Raising a lower bound with T1 and T2 operators, a few at a time: 4 electrons in 4 orbitals of formic anhydride with its C4–O5 bond stretched to 2.00 Å

Formic anhydride (C₂H₂O₃, SMILES O=COC=O, with its heavy atoms numbered from the left), with its C4–O5 bond stretched from 1.18 to 2.00 Å. Bond lengths in Å: O3–C4 1.36. We keep 4 electrons in 4 localized RHF/6-31G orbitals, and freeze the other 34. Filled in the mean field: 1 = σ(O3–C4), 2 = σ(C4–O5). Empty: 3 = p(C4), 4 = σ*(O3–C4).

Let a_p and b_p remove an up and a down electron from orbital p, and E_pq = a_p†a_q + b_p†b_q. Then H = Σ h_pq E_pq + ½ Σ (pq|rs) (E_pq E_rs − δ_qr E_ps) is defined by these rounded integrals, with h_pq = h_qp and (pq|rs) = (qp|rs) = (rs|pq). Any others are set to zero. That can drop small repulsion integrals, apart from their mean field, which we add to h. With that and the rounding, this H is only a model of the active space. Energies are in millihartree.
h11 = −2751, h22 = −1988, h33 = −1827, h44 = −1603, h12 = −155, h14 = 48, h24 = 79
(11|11) = 837, (11|22) = 394, (11|33) = 490, (11|44) = 698, (22|22) = 622, (22|33) = 502, (22|44) = 459, (33|33) = 572, (33|44) = 527, (44|44) = 666
(12|12) = 14, (13|13) = 18, (14|14) = 176, (23|23) = 64, (24|24) = 39, (34|34) = 35
(11|12) = 20, (11|14) = 111, (11|24) = −55, (22|12) = 8, (22|14) = −90, (22|24) = 16, (33|12) = 14, (33|14) = −67, (33|24) = −7, (44|12) = 15, (44|14) = 27, (44|24) = −29
(12|14) = −14, (12|24) = −20, (13|23) = 15, (13|34) = −16, (14|24) = −10, (23|34) = −20

E₀ is the lowest energy of this finite-basis H for N↑ = 2 up and N↓ = 2 down electrons. Write u_p = a_p†a_p and d_p = b_p†b_p for the occupations. ⟨H⟩ is linear in the moments, the expectation values of normal-ordered products, which make up the reduced density matrices (RDMs). As H is real, we can take the state to be real, so that a product and its adjoint have the same moment. We also average every state over exchanging up and down, so that ⟨d1⟩ = ⟨u1⟩ and so on. Minimizing ⟨H⟩ over all values of the moments that meet a chosen set of necessary conditions is a semidefinite program, and gives a lower bound (the variational 2-RDM method, or bootstrap).

The N-representability conditions that we impose are:
- Sum rules: ⟨(N↑ − 2)X⟩ = ⟨(N↓ − 2)X⟩ = 0, where X is 1, a_p†a_q or b_p†b_q.
- The square O†O has ⟨O†O⟩ ≥ 0 for every real combination O of the operators in a chosen basis, so that their moment matrix ⟨A†B⟩ is positive semidefinite. It has a block for each way of changing N↑ and N↓, up to exchanging them: a†a (with b†b and 1), a†b, aa, ba, a†a†, a†b†, a and a†. Complete blocks give the P (pair), Q (hole pair) and G (particle–hole) conditions.

For a cubic operator O, the three-body terms cancel in the anticommutator {O†, O} = O†O + OO†, which we take as its square. So ⟨{O†, O}⟩ ≥ 0 is one more condition on the same moments (Erdahl). Cubic operators in the basis get blocks of their own, with entries ⟨{A†, B}⟩. The blocks are a†aa (with b†ba) and b†aa, which if complete give the T2 condition, and aaa and baa, which give T1.

This H is small enough to diagonalize, so we do that first. To make a trial state, we take the main kets of the exact lowest state, and optimize and round their amplitudes. This trial state, which we don't normalize, gives an upper bound. In its kets, pq creates the singlet pair a_p†b_q† + a_q†b_p†, and pp creates a_p†b_p†.
ψ = 1000|11 22⟩ − 96|11 33⟩ − 76|22 44⟩ − 21|11 44⟩ − 12|12 44⟩ + 8|33 44⟩ − 7|22 33⟩ − 4|14 22⟩ + 3|12 33⟩ + 3|14 33⟩
Its energy is U ≈ −6491.800, and its correlation energy, counted from its first ket, is 21. The orbitals hold 1.99, 1.98, 0.02 and 0.01 electrons. By the gap we mean U minus the lower bound, and by a gain or loss a rise or fall of the lower bound. We also use E₀ to judge our progress and decide when to stop.

We start with every linear and quadratic operator in the basis. The bound is then −6492.670.

At each step we look for single operators or small groups that would rule out the current minimizer, and shortlist them, mainly by cheap estimates that use ψ. We try each candidate by solving again, and keep the one that raises the bound most per operator. Those that we show or work through are picked afterwards: the winner, and a sample that favours large gains and violations. Choices are made before rounding, and ties or very near ties are broken arbitrarily. Gains, losses and computed bounds follow from the rounded gaps, so a very small gain or loss shows as zero. Moments, matrix entries, weights and other diagnostics are each rounded from unrounded values, so they can disagree in the last digits, or show as zero when small. Numbers are computed in floating point unless they are called proved. Proved bounds are rounded outwards, and the windows between them come from the printed numbers, as do percentages. By the minimizer we mean the optimal moments, taken near their analytic centre if they aren't unique.

The dual solution is a certificate: it writes ⟨H⟩ as the bound plus nonnegative terms, such as weighted squares. A term's slack is its value in ψ, so the slacks add up to the gap and show where the bound, or ψ, falls short. In a tight certificate, an operator's square can therefore have a large weight only if the operator nearly annihilates ψ. A certificate's split into squares isn't unique, so squares that we quote in different places can come from different splits. If a square averages to −v at the minimizer, forcing it up to zero should raise the bound by about kv²/2, where k is its stiffness. A new operator often gains more than that, since it allows other squares too. One extra solve gives the stiffness of every square: 1/k = gᵀ(∇²Φ)⁻¹g, where g is the gradient of that average with respect to the independent moments, and Φ = −μ Σ log det is the interior-point solver's barrier, summed over the blocks and scalar inequalities, at the central path's point with μ = gap/200.

Step 1. The gap is 0.870. We try 22 candidates, and show 8.
(a) The minimizer has ⟨u4⟩ = 0.0069 (0.0065 in ψ) and ⟨a1†b1†b2a2⟩ = 0.0029 (0.0022 in ψ; coefficient 28 in ⟨H⟩, counting every term with this moment). For A = b1a4a1 and B = b2a4a2,
⟨{A†, A}⟩ = 1 − 2⟨u1⟩ − ⟨u4⟩ + ⟨u1u4⟩ + ⟨u1d1⟩ + ⟨u1d4⟩ = 0.00023
⟨{A†, B}⟩ = ⟨a1†b1†b2a2⟩ = 0.0029, ⟨{B†, B}⟩ = 1 − 2⟨u2⟩ − ⟨u4⟩ + ⟨u2u4⟩ + ⟨u2d2⟩ + ⟨u2d4⟩ = 0.009
So O = A − 0.3B has ⟨{O†, O}⟩ = −0.00070, against 0.00047 in ψ.
Adding b1a4a1 and b2a4a2 would give the enlarged matrix the lowest eigenvalue −0.00062, whose eigenvector's square has stiffness 560000, which suggests a gain of 0.11. They gain 0.127, though neither helps alone.
(b) The minimizer has ⟨u1u3⟩ = 0.0067 (0.0091 in ψ). For A = b2†a3a1, B = b1†a3a2 and C = b3†a2a1,
⟨{A†, A}⟩ = ⟨u2⟩ + ⟨u1u3⟩ − ⟨u1d2⟩ − ⟨u2d3⟩ = 0.0089
⟨{A†, B}⟩ = −⟨a1†b1†b2a2⟩ = −0.0029, ⟨{B†, B}⟩ = ⟨u1⟩ − ⟨u1d2⟩ − ⟨u1d3⟩ + ⟨u2u3⟩ = 0.0002
⟨{A†, C}⟩ = −⟨a2†b2†b3a3⟩ = 0.095, ⟨{B†, C}⟩ = ⟨a1†b1†b3a3⟩ = −0.013, ⟨{C†, C}⟩ = ⟨u3⟩ + ⟨u1u2⟩ − ⟨u1d3⟩ − ⟨u2d3⟩ = 0.99
So O = A + 0.9B − 0.1C has ⟨{O†, O}⟩ = −0.0029, against 0.0032 in ψ.
Adding b1†a3a2, b2†a3a1 and b3†a2a1 would give eigenvalue −0.0016 and stiffness 84000, so we expect 0.11. They gain 0.470, though none of them helps alone.
(c) The minimizer has ⟨u2d4⟩ = 0.0029 (0.0058 in ψ) and ⟨u2u4⟩ = 0.0029 (0.0058 in ψ). For A = b2a4a2, B = b1a4a1 and C = b3a4a3,
⟨{A†, A}⟩ = 1 − 2⟨u2⟩ − ⟨u4⟩ + ⟨u2u4⟩ + ⟨u2d2⟩ + ⟨u2d4⟩ = 0.0089
⟨{A†, B}⟩ = ⟨a1†b1†b2a2⟩ = 0.0029, ⟨{B†, B}⟩ = 1 − 2⟨u1⟩ − ⟨u4⟩ + ⟨u1u4⟩ + ⟨u1d1⟩ + ⟨u1d4⟩ = 0.0002
⟨{A†, C}⟩ = ⟨a2†b2†b3a3⟩ = −0.095, ⟨{B†, C}⟩ = ⟨a1†b1†b3a3⟩ = −0.013, ⟨{C†, C}⟩ = 1 − 2⟨u3⟩ − ⟨u4⟩ + ⟨u3u4⟩ + ⟨u3d3⟩ + ⟨u3d4⟩ = 0.99
So O = A − 0.9B + 0.1C has ⟨{O†, O}⟩ = −0.0029, against 0.0032 in ψ.
Adding b1a4a1, b2a4a2 and b3a4a3 would give eigenvalue −0.0016 and stiffness 84000, so we expect 0.11. They gain 0.470, though none of them helps alone.
Gains from other candidates: b1†a3a2 and b2†a3a1 → 0.127; b1†a4a2 and b2†a4a1 → 0.109; b1†a4a2, b2†a4a1 and b3†a3a1 → 0.175; b3†a3a2 → 0.003; b3†a4a3 and b4†a4a2 → 0.039.
We keep b1†a3a2, b2†a3a1 and b3†a2a1. To see why b2†a3a1 and b3†a2a1 go together, note that b2†a3a1|11 33⟩ = −b3†a2a1|11 22⟩. These kets have amplitudes −96 and 1000 in ψ, so they cancel in b2†a3a1 − 0.096 b3†a2a1. Its square averages to 0.0056 in ψ, against 0.015 for b2†a3a1 alone. The new certificate has b3†a2a1 in the square of b1†a3a2 + 0.35 b2†a3a1 − 0.03 b3†a2a1, with weight 858.

Step 2. The gap is 0.400. We try 22 candidates, and show 7.
Slack in each block or other part of the certificate, leaving out any that rounds to zero: a†a 0.161, a†b 0.114, ba 0.032, a†b† 0.064, b†aa 0.029.
(a) The minimizer has ⟨d3a1†a2⟩ = −0.0011 (−0.0003 in ψ; coefficient 56 in ⟨H⟩) and ⟨u2d3⟩ = 0.0006 (0.0001 in ψ). For A = b2†a3a2 and B = b1†a3a2,
⟨{A†, A}⟩ = ⟨u2⟩ + ⟨u2u3⟩ − ⟨u2d2⟩ − ⟨u2d3⟩ = 0.00036
⟨{A†, B}⟩ = ⟨a1†a2⟩ − ⟨d2a1†a2⟩ − ⟨d3a1†a2⟩ = 0.00052, ⟨{B†, B}⟩ = ⟨u1⟩ − ⟨u1d2⟩ − ⟨u1d3⟩ + ⟨u2u3⟩ = 0.00043
So O = A − 0.9B has ⟨{O†, O}⟩ = −0.00023, against 0.000058 in ψ.
Adding b2†a3a2 would give eigenvalue −0.00019 and stiffness 370000, so we expect 0.007. It gains 0.014.
(b) The minimizer has ⟨u1d3⟩ = 0.0079 (0.0091 in ψ) and ⟨d3a1†a2⟩ = −0.0011 (−0.0003 in ψ; coefficient 56 in ⟨H⟩). For A = b1†b3a1 and B = b1†b3a2,
⟨{A†, A}⟩ = ⟨u1⟩ − ⟨u1u3⟩ − ⟨u1d1⟩ + ⟨u1d3⟩ = 0.0000
⟨{A†, B}⟩ = −⟨d1a1†a2⟩ + ⟨d3a1†a2⟩ = −0.0016, ⟨{B†, B}⟩ = ⟨u1⟩ − ⟨u1u3⟩ − ⟨u1d2⟩ + ⟨u2d3⟩ = 0.0010
So O = A + 0.7B has ⟨{O†, O}⟩ = −0.0018, against 0.00004 in ψ.
Adding b1†b3a1 and b1†b3a2 would give eigenvalue −0.0011 and stiffness 430000, so we expect 0.26. They gain 0.199, though neither helps alone.
Gains from other candidates: b1†a2a1 and b2†a2a1 → 0.179; b1†a2a1, b2†a2a1 and b2†a4a1 → 0.246; b1†a3a1 → 0.099; b1a4a1 and b1a4a2 → 0.090; b1a4a3 and b2a4a3 → 0.179.
We keep b1†b3a1 and b1†b3a2. Since b1†b3a2 puts an electron into the nearly full σ(O3–C4), and its adjoint puts an electron into the nearly full σ(C4–O5), both nearly annihilate ψ, and its square averages to only 0.0005 there. The new certificate has b1†b3a2 in the square of b1†b3a1 + 0.61 b1†b3a2, with weight 292.

Step 3. The gap is 0.201. We try 24 candidates, and show 7.
Terms with most slack, taking at most one from each block: the square of a1†b4 − 0.84 a4†b4 + 0.81 a2†b2 − 0.48 a2†b4 + … with weight 102 has 0.039; the square of a1†a4 + b1†b4 + 0.08 a4†a1 + 0.08 b4†b1 + … with weight 413 has 0.033.
The minimizer has ⟨u2u4⟩ = 0.0048 (0.0058 in ψ) and ⟨u3d4⟩ = 0.0014 (0.0001 in ψ). For A = b4†a4a2 and B = b3†a4a3,
⟨{A†, A}⟩ = ⟨u4⟩ + ⟨u2u4⟩ − ⟨u2d4⟩ − ⟨u4d4⟩ = 0.00001
⟨{A†, B}⟩ = −⟨a2†b3†b4a3⟩ = −0.00046, ⟨{B†, B}⟩ = ⟨u3⟩ + ⟨u3u4⟩ − ⟨u3d3⟩ − ⟨u3d4⟩ = 0.0002
So O = A + 0.8B has ⟨{O†, O}⟩ = −0.00060, against 0.000025 in ψ.
Adding b3†a4a3 and b4†a4a2 would give eigenvalue −0.00038 and stiffness 320000, so we expect 0.023. They gain 0.019, though neither helps alone.
Other candidates:
add | lowest eigenvector of the enlarged matrix | eigenvalue −v | eigenvector's square in ψ | k | kv²/2 | gain
b1†b3a4 | 0.8 b1†b3a1 + 0.6 b1†b3a2 − 0.01 b1†b3a4 | −0.00010 | 0.000057 | 6000000 | 0.030 | 0.028
b4†b3a1 | 0.8 b1†b3a1 + 0.5 b1†b3a2 − 0.09 b4†b3a1 | −0.00010 | 0.000046 | 6900000 | 0.035 | 0.032
b4†b3a4 | 0.8 b1†b3a1 + 0.5 b1†b3a2 + 0.3 b4†b3a4 | −0.000018 | 0.0000089 | 10000000 | 0.002 | 0.003
b3†a4a1 | 0.8 b1†a3a2 + 0.5 b3†a4a1 + 0.3 b2†a3a1 + … | −0.00014 | 0.00021 | 1600000 | 0.016 | 0.039
b3†a3a2, b3†a4a3, b4†a4a2 | 0.7 b4†a4a2 + 0.6 b3†a4a3 − 0.4 b3†a3a2 | −0.00045 | 0.000012 | 310000 | 0.031 | 0.023
b3a2a1, b4a3a1 | 0.8 b4a3a1 − 0.6 b3a2a1 | −0.00038 | 0.000015 | 320000 | 0.023 | 0.019
We keep b3†a4a1, which takes two electrons from σ(O3–C4) and σ*(O3–C4) and puts one into p(C4). Since b3†a4a1 takes an electron from the nearly empty σ*(O3–C4), and its adjoint puts an electron into the nearly full σ(O3–C4), both nearly annihilate ψ, and its square averages to only 0.0006 there. The new certificate has b3†a4a1 in the square of b1†a3a2 + 0.33 b2†a3a1 + 0.14 b3†a4a1 + …, with weight 929.

Step 4. The gap is 0.162. We try 22 candidates, and show 7.
The minimizer has ⟨a2†a4⟩ = −0.007 (0.000 in ψ; coefficient 316 in ⟨H⟩). For A = b4a3a1, B = b3a2a1 and C = b3a4a1,
⟨{A†, A}⟩ = 1 − ⟨u1⟩ − ⟨u3⟩ − ⟨u4⟩ + ⟨u1u3⟩ + ⟨u1d4⟩ + ⟨u3d4⟩ = 0.0000
⟨{A†, B}⟩ = ⟨a2†b3†b4a3⟩ = 0.00046, ⟨{B†, B}⟩ = 1 − ⟨u1⟩ − ⟨u2⟩ − ⟨u3⟩ + ⟨u1u2⟩ + ⟨u1d3⟩ + ⟨u2d3⟩ = 0.0002
⟨{A†, C}⟩ = ⟨a3†b4†b3a4⟩ = −0.0001, ⟨{B†, C}⟩ = −⟨a2†a4⟩ + ⟨u1a2†a4⟩ + ⟨d3a2†a4⟩ = 0.0002, ⟨{C†, C}⟩ = 1 − ⟨u1⟩ − ⟨u3⟩ − ⟨u4⟩ + ⟨u1u4⟩ + ⟨u1d3⟩ + ⟨u3d4⟩ = 0.0001
So O = A − 0.9B + 0.5C has ⟨{O†, O}⟩ = −0.00092, against 0.000025 in ψ.
Adding b3a2a1, b4a3a1 and b3a4a1 would give eigenvalue −0.00044 and stiffness 360000, so we expect 0.035. They gain 0.026, though none of them helps alone.
Other candidates:
add | eigenvector | −v | in ψ | k | kv²/2 | gain
b1†b3a4 | 0.8 b1†b3a1 + 0.5 b1†b3a2 − 0.008 b1†b3a4 | −0.000069 | 0.000035 | 7900000 | 0.019 | 0.020
b4†b3a1 | 0.9 b1†b3a1 + 0.5 b1†b3a2 − 0.08 b4†b3a1 | −0.000075 | 0.000029 | 9200000 | 0.026 | 0.024
b1†a3a1 | 0.7 b1†a3a1 + 0.6 b1†a3a2 + 0.3 b3†a4a1 + 0.2 b2†a3a1 + … | −0.00023 | 0.000079 | 460000 | 0.012 | 0.029
b2†a4a2, b3†a3a2, b4†a4a2 | 0.7 b3†a3a2 + 0.6 b2†a4a2 − 0.4 b4†a4a2 | −0.00039 | 0.000032 | 380000 | 0.029 | 0.025
b3†a4a3, b4†a4a2 | 0.8 b4†a4a2 + 0.7 b3†a4a3 | −0.00036 | 0.000014 | 310000 | 0.020 | 0.016
b3a2a1, b4a3a1 | 0.8 b4a3a1 − 0.7 b3a2a1 | −0.00036 | 0.000014 | 310000 | 0.020 | 0.016
We keep b1†a3a1, which takes two electrons from σ(O3–C4) and p(C4) and puts one into σ(O3–C4).

Step 5. The gap is 0.133. We try 22 candidates, and show 11.
Terms with most slack: the square of a1†b4 − 0.77 a4†b4 + 0.56 a2†b2 − 0.54 a1†b1 + … with weight 145 has 0.031; the square of a1†a4 + b1†b4 + 0.08 a4†a1 + 0.08 b4†b1 + … with weight 426 has 0.021.
(a) The minimizer has ⟨u1d3⟩ = 0.0085 (0.0091 in ψ) and ⟨d1a1†a4⟩ = −0.0054 (−0.0042 in ψ; coefficient 444 in ⟨H⟩). For A = b1†b3a1, B = b1†b3a2 and C = b4†b3a1,
⟨{A†, A}⟩ = ⟨u1⟩ − ⟨u1u3⟩ − ⟨u1d1⟩ + ⟨u1d3⟩ = 0.00021
⟨{A†, B}⟩ = −⟨d1a1†a2⟩ + ⟨d3a1†a2⟩ = −0.00037, ⟨{B†, B}⟩ = ⟨u1⟩ − ⟨u1u3⟩ − ⟨u1d2⟩ + ⟨u2d3⟩ = 0.00068
⟨{A†, C}⟩ = ⟨a1†a4⟩ − ⟨d1a1†a4⟩ − ⟨u3a1†a4⟩ = 0.00083, ⟨{B†, C}⟩ = −⟨a1†b1†b4a2⟩ = 0.0006, ⟨{C†, C}⟩ = ⟨u4⟩ + ⟨u1d3⟩ − ⟨u1d4⟩ − ⟨u3u4⟩ = 0.014
So O = A + 0.6B − 0.1C has ⟨{O†, O}⟩ = −0.000087, against 0.000059 in ψ.
Adding b4†b3a1 would give eigenvalue −0.000076 and stiffness 9100000, so we expect 0.026. It gains 0.018.
(b) The minimizer has ⟨d1a2†a4⟩ = −0.009 (0.000 in ψ; coefficient −220 in ⟨H⟩). For A = b1†a3a2, B = b2†a3a1, C = b3†a2a1 and D = b1†a4a3,
⟨{A†, A}⟩ = ⟨u1⟩ − ⟨u1d2⟩ − ⟨u1d3⟩ + ⟨u2u3⟩ = 0.000489
⟨{A†, B}⟩ = −⟨a1†b1†b2a2⟩ = −0.002028, ⟨{B†, B}⟩ = ⟨u2⟩ + ⟨u1u3⟩ − ⟨u1d2⟩ − ⟨u2d3⟩ = 0.01343
⟨{A†, C}⟩ = ⟨a1†b1†b3a3⟩ = −0.0069, ⟨{B†, C}⟩ = −⟨a2†b2†b3a3⟩ = 0.0948, ⟨{C†, C}⟩ = ⟨u3⟩ + ⟨u1u2⟩ − ⟨u1d3⟩ − ⟨u2d3⟩ = 0.99
⟨{A†, D}⟩ = ⟨d1a2†a4⟩ − ⟨u3a2†a4⟩ = −0.0087, ⟨{B†, D}⟩ = ⟨a1†b1†b4a2⟩ = −0.0006, ⟨{C†, D}⟩ = 0, ⟨{D†, D}⟩ = ⟨u1⟩ − ⟨u1d3⟩ − ⟨u1d4⟩ + ⟨u3u4⟩ = 0.99
So O = A + 0.3B − 0.02C + 0.01D has ⟨{O†, O}⟩ = −0.000063, against 0.00011 in ψ.
Adding b1†a4a3 would give eigenvalue −0.000077 and stiffness 3400000, so we expect 0.010. It gains 0.023.
Gains from other candidates: b1†b3a4 → 0.017; b2†b3a2 → 0.005; b3†a3a2, b3†a4a3 and b4†a4a2 → 0.016; b3†a4a3 and b4†a4a2 → 0.008; b4†a3a1 → 0.005; b4†a3a2 → 0.007; b3a2a1 and b4a3a1 → 0.008; b3a2a1, b4a3a1 and b3a4a1 → 0.016; b2a3a1 and b3a4a1 → 0.008.
We keep b1†a4a3, which takes two electrons from p(C4) and σ*(O3–C4) and puts one into σ(O3–C4).

Step 6. The gap is 0.110. We try 22 candidates, and show 7.
Slack by part: a†a 0.048, a†b 0.013, ba 0.013, a†b† 0.012, a†aa 0.005, b†aa 0.019.
add | eigenvector | −v | in ψ | k | kv²/2 | gain
b4†b3a1 | 0.9 b1†b3a1 + 0.5 b1†b3a2 − 0.06 b4†b3a1 | −0.000047 | 0.000011 | 17000000 | 0.019 | 0.012
b2†a2a1, b2†a4a1 | 0.7 b2†a4a1 − 0.7 b2†a2a1 | −0.00023 | 0.00024 | 270000 | 0.007 | 0.006
b2†a4a2, b3†a3a2, b4†a4a2 | 0.6 b3†a3a2 − 0.6 b4†a4a2 + 0.5 b2†a4a2 | −0.00037 | 0.000015 | 420000 | 0.029 | 0.020
b3†a3a2, b3†a4a3, b4†a4a2 | 0.6 b4†a4a2 − 0.6 b3†a3a2 + 0.6 b3†a4a3 | −0.00041 | 0.000009 | 350000 | 0.029 | 0.021
b4†a3a1 | 0.9 b1†a3a2 + 0.3 b2†a3a1 + 0.3 b3†a4a1 + 0.08 b4†a3a1 + … | −0.000023 | 0.000022 | 8900000 | 0.002 | 0.006
b3a2a1, b4a3a1, b3a4a1 | 0.6 b4a3a1 + 0.6 b3a4a1 − 0.6 b3a2a1 | −0.00041 | 0.000009 | 350000 | 0.029 | 0.021
b2a3a1, b4a3a1, b3a4a1 | 0.6 b3a4a1 + 0.6 b4a3a1 − 0.5 b2a3a1 | −0.00037 | 0.000015 | 420000 | 0.029 | 0.020
We keep b4†b3a1, which takes two electrons from σ(O3–C4) and p(C4) and puts one into σ*(O3–C4).

Step 7. The gap is 0.098. We try 22 candidates, and show 6.
Terms with most slack: the square of a1†a4 + b1†b4 + 0.08 a4†a1 + 0.08 b4†b1 + … with weight 392 has 0.024; the square of b1†a3a2 + 0.29 b2†a3a1 + 0.11 b1†a3a1 + 0.11 b3†a4a1 + … with weight 1070 has 0.016.
add | eigenvector | −v | in ψ | k | kv²/2 | gain
a3†a4a2, b2†b3a2, b4†b3a2 | 0.7 b4†b3a2 − 0.5 b2†b3a2 − 0.5 b1†b3a1 − 0.2 b1†b3a2 + … | −0.00025 | 0.000079 | 500000 | 0.016 | 0.027
b2†b3a2, b4†b3a2 | 0.6 b1†b3a1 + 0.5 b2†b3a2 − 0.5 b4†b3a2 + 0.3 b1†b3a2 + … | −0.00017 | 0.00015 | 810000 | 0.012 | 0.023
b4†b3a2 | 0.9 b1†b3a1 + 0.4 b1†b3a2 − 0.2 b4†b3a2 − 0.07 b4†b3a1 | −0.000017 | 0.000021 | 15000000 | 0.002 | 0.003
b3†a3a2, b3†a4a3, b4†a4a2 | 0.6 b3†a4a3 + 0.6 b4†a4a2 − 0.6 b3†a3a2 | −0.00040 | 0.000008 | 350000 | 0.028 | 0.021
b4†a3a1 | 0.9 b1†a3a2 + 0.3 b3†a4a1 + 0.3 b2†a3a1 + 0.08 b4†a3a1 + … | −0.000025 | 0.000025 | 10000000 | 0.003 | 0.008
b3a2a1, b4a3a1, b3a4a1 | 0.6 b3a2a1 − 0.6 b4a3a1 − 0.6 b3a4a1 | −0.00040 | 0.000008 | 350000 | 0.028 | 0.021
We keep b2†b3a2 and b4†b3a2.

Step 8. The gap is 0.075. We try 22 candidates, and show 9.
Slack by part: a†a 0.020, a†b 0.010, aa 0.001, ba 0.008, a†a† 0.001, a†b† 0.009, a†aa 0.010, b†aa 0.016.
(a) The minimizer has ⟨d2a2†a4⟩ = −0.0028 (0.0000 in ψ; coefficient 64 in ⟨H⟩). For A = b2†a4a1, B = b3†a3a1, C = b2†a2a1 and D = b4†a2a1,
⟨{A†, A}⟩ = ⟨u2⟩ + ⟨u1u4⟩ − ⟨u1d2⟩ − ⟨u2d4⟩ = 0.00043
⟨{A†, B}⟩ = −⟨a2†b3†b4a3⟩ = −0.00024, ⟨{B†, B}⟩ = ⟨u3⟩ + ⟨u1u3⟩ − ⟨u1d3⟩ − ⟨u3d3⟩ = 0.00010
⟨{A†, C}⟩ = ⟨u1a2†a4⟩ − ⟨d2a2†a4⟩ = 0.00032, ⟨{B†, C}⟩ = −⟨a2†b3†b2a3⟩ = 0.00002, ⟨{C†, C}⟩ = ⟨u2⟩ + ⟨u1u2⟩ − ⟨u1d2⟩ − ⟨u2d2⟩ = 0.0002
⟨{A†, D}⟩ = −⟨a2†b2†b4a4⟩ = 0.0192, ⟨{B†, D}⟩ = −⟨a2†b3†b4a3⟩ = 0.000, ⟨{C†, D}⟩ = ⟨a2†a4⟩ − ⟨d1a2†a4⟩ − ⟨d2a2†a4⟩ = 0.003, ⟨{D†, D}⟩ = ⟨u4⟩ + ⟨u1u2⟩ − ⟨u1d4⟩ − ⟨u2d4⟩ = 0.99
So O = A + 0.7B − 0.6C − 0.02D has ⟨{O†, O}⟩ = −0.00049, against 0.000047 in ψ.
Adding b2†a2a1, b2†a4a1, b3†a3a1 and b4†a2a1 would give eigenvalue −0.00027 and stiffness 600000, so we expect 0.022. They gain 0.023.
(b) The minimizer has ⟨a2†b3†b4a3⟩ = 0.00024 (0.00000 in ψ; coefficient −80 in ⟨H⟩) and ⟨u1u3⟩ = 0.0087 (0.0091 in ψ). For A = b4a3a1 and B = b3a2a1,
⟨{A†, A}⟩ = 1 − ⟨u1⟩ − ⟨u3⟩ − ⟨u4⟩ + ⟨u1u3⟩ + ⟨u1d4⟩ + ⟨u3d4⟩ = 0.00004
⟨{A†, B}⟩ = ⟨a2†b3†b4a3⟩ = 0.00024, ⟨{B†, B}⟩ = 1 − ⟨u1⟩ − ⟨u2⟩ − ⟨u3⟩ + ⟨u1u2⟩ + ⟨u1d3⟩ + ⟨u2d3⟩ = 0.00012
So O = A − 0.9B has ⟨{O†, O}⟩ = −0.00029, against 0.000025 in ψ.
Adding b3a2a1 and b4a3a1 would give eigenvalue −0.00016 and stiffness 530000, so we expect 0.007. They gain 0.007, though neither helps alone.
Gains from other candidates: a3†a4a2 → 0.004; u3a4, b3†b2a3, b3†b4a3 and d3a4 → 0.009; b2†b3a1 → 0.005; b2†b3a4 → 0.003; b4†b3a4 → 0.004; b4†a3a1 → 0.005; b2a3a2, b3a4a2, b2a4a3 and b4a4a3 → 0.023.
We keep b2†a2a1, b2†a4a1, b3†a3a1 and b4†a2a1. Note that b2†a4a1|11 44⟩ = −b4†a2a1|11 22⟩. These kets have amplitudes −21 and 1000 in ψ, so they cancel in b2†a4a1 − 0.021 b4†a2a1. Its square averages to 0.000046 in ψ, against 0.00048 for b2†a4a1 alone. The new certificate has b4†a2a1 in the square of b2†a4a1 − 0.8 b2†a2a1 + 0.53 b3†a3a1 − 0.018 b4†a2a1, with weight 79.

With 15 operators added, the bound is −6491.852 and the gap is 0.052. We stop here, because little is left to gain in this way.

To judge what completing one block would gain, we can add up kv²/2 over the negative eigenvectors that it would have at the last minimizer:
block | lowest eigenvalue | Σ kv²/2 | gain
a†aa | −0.00027 | 0.044 | 0.037
b†aa | −0.00017 | 0.012 | 0.025
aaa | 0 | 0 | 0.000
baa | −0.00017 | 0.012 | 0.025
Completing every cubic block would leave a gap of 0.015.

Call an orbital full if it holds over 1.5 electrons in ψ, empty if under 0.5, and otherwise half-full. This is what the bound loses when a whole class of operators is taken out of the basis, leaving aside the constant and any linear operators:
takes electrons from | puts them into | operators | loss
empty, full | full | 7 | 0.818
empty, full | empty | 4 | 0.051
empty, empty | full | 1 | 0.023
full, full | full | 1 | 0.016
full, full | empty | 2 | 0.491

A cheaper search takes the candidate with the highest score per operator at each step, without trying the others. Let −v be the lowest eigenvalue that the candidate's block would have at the minimizer, and s the average in ψ of that eigenvector's square. From the same start, each score picks up to 15 operators, and stops sooner if it finds no candidate that fits. These are its picks, and the gap after each:
By the violation v: b1†a3a2, b2†a3a1 and b3†a2a1 → 0.400; b1†a3a1 → 0.301; b1†b3a1 and b1†b3a2 → 0.180; b3†a4a1 → 0.133; b2†a4a2, b3†a3a2, b3†a4a3 and b4†a4a2 → 0.115; b2†a4a1 and b4†a4a1 → 0.094; b1†b3a4 → 0.080; b2†a2a1 → 0.077.
By the relative violation v/(v + s): b3†a3a2 → 0.867; b2†a2a1 → 0.862; b3†a3a1 → 0.828; b3†a4a3 → 0.821; b4†a4a1 → 0.814; b4†a4a2 → 0.760; b1†a2a1 → 0.752; b2†a4a2 → 0.740; b1†a4a1 → 0.739; b2†a4a1 → 0.680; b4†a2a1 → 0.647; b4†a4a3 → 0.641; b1†a4a3 → 0.629; b3†a4a1 → 0.629; b4†a3a1 → 0.369.
By their product v²/(v + s): b3†a4a3 and b4†a4a2 → 0.831; b3†a3a2 → 0.799; b1†a3a2, b2†a3a1 and b3†a2a1 → 0.347; b3†a3a1 → 0.269; b1†a3a1 → 0.154; b1†a2a1 → 0.146; b2†a2a1 and b2†a4a1 → 0.110; b3†a4a1 → 0.071; b1†a4a2 and b4†a2a1 → 0.058; b1†a4a1 → 0.057.
By the estimate kv²/2, capped at gap × v/(v + s): b1†a3a2 and b2†a3a1 → 0.743; b3†a2a1 → 0.400; b1†b3a1 and b1†b3a2 → 0.201; b4†b3a1 → 0.169; b1†a3a1 and b3†a4a1 → 0.115; b3†a3a2, b3†a4a3 and b4†a4a2 → 0.098; b1†a4a3 → 0.077; b3†a4a2, b4†a3a2 and b4†a4a3 → 0.055.
The search above left 0.052 after 15 operators.

The sum-of-squares certificate for the conditions that we chose, rounded to rational numbers and verified in exact arithmetic, proves E₀ ≥ −6491.853. These are some of its main squares:
weight | operator | slack
568 | a1†b1† + 0.55 a2†b2† + 0.16 a1†b2† + 0.16 a2†b1† + … | 0.007
479 | a1†b1 − 0.88 a1†b4 + 0.42 a4†b4 − 0.21 a1†b2 + … | 0.003
431 | b1†b4 + 0.86 a1†a4 − 0.1 u2 − 0.09 b2†b4 + … | 0.004
323 | b4a4 + 0.1 b3a3 + 0.08 b1a1 + 0.05 b4a1 + … | 0.004
245 | d2 − u2 + 0.82 d4 − 0.82 u4 + … | 0.003
1057 | b1†a3a2 + 0.27 b2†a3a1 + 0.15 b1†a3a1 + 0.11 b3†a4a1 + … | 0.015
Note that d2|11 22⟩ = u2|11 22⟩. So this ket of ψ is annihilated by d2 − u2. Its square averages to less than 0.001 in ψ, against 1.0 for d2 alone.

With the trial state, we have proved −6491.853 ≤ E₀ ≤ −6491.800, a window of 0.053, or 0.25% of ψ's correlation energy. Our earlier diagonalization gave E₀ ≈ −6491.816, so the lower bound is off by 0.037 and the upper by 0.016.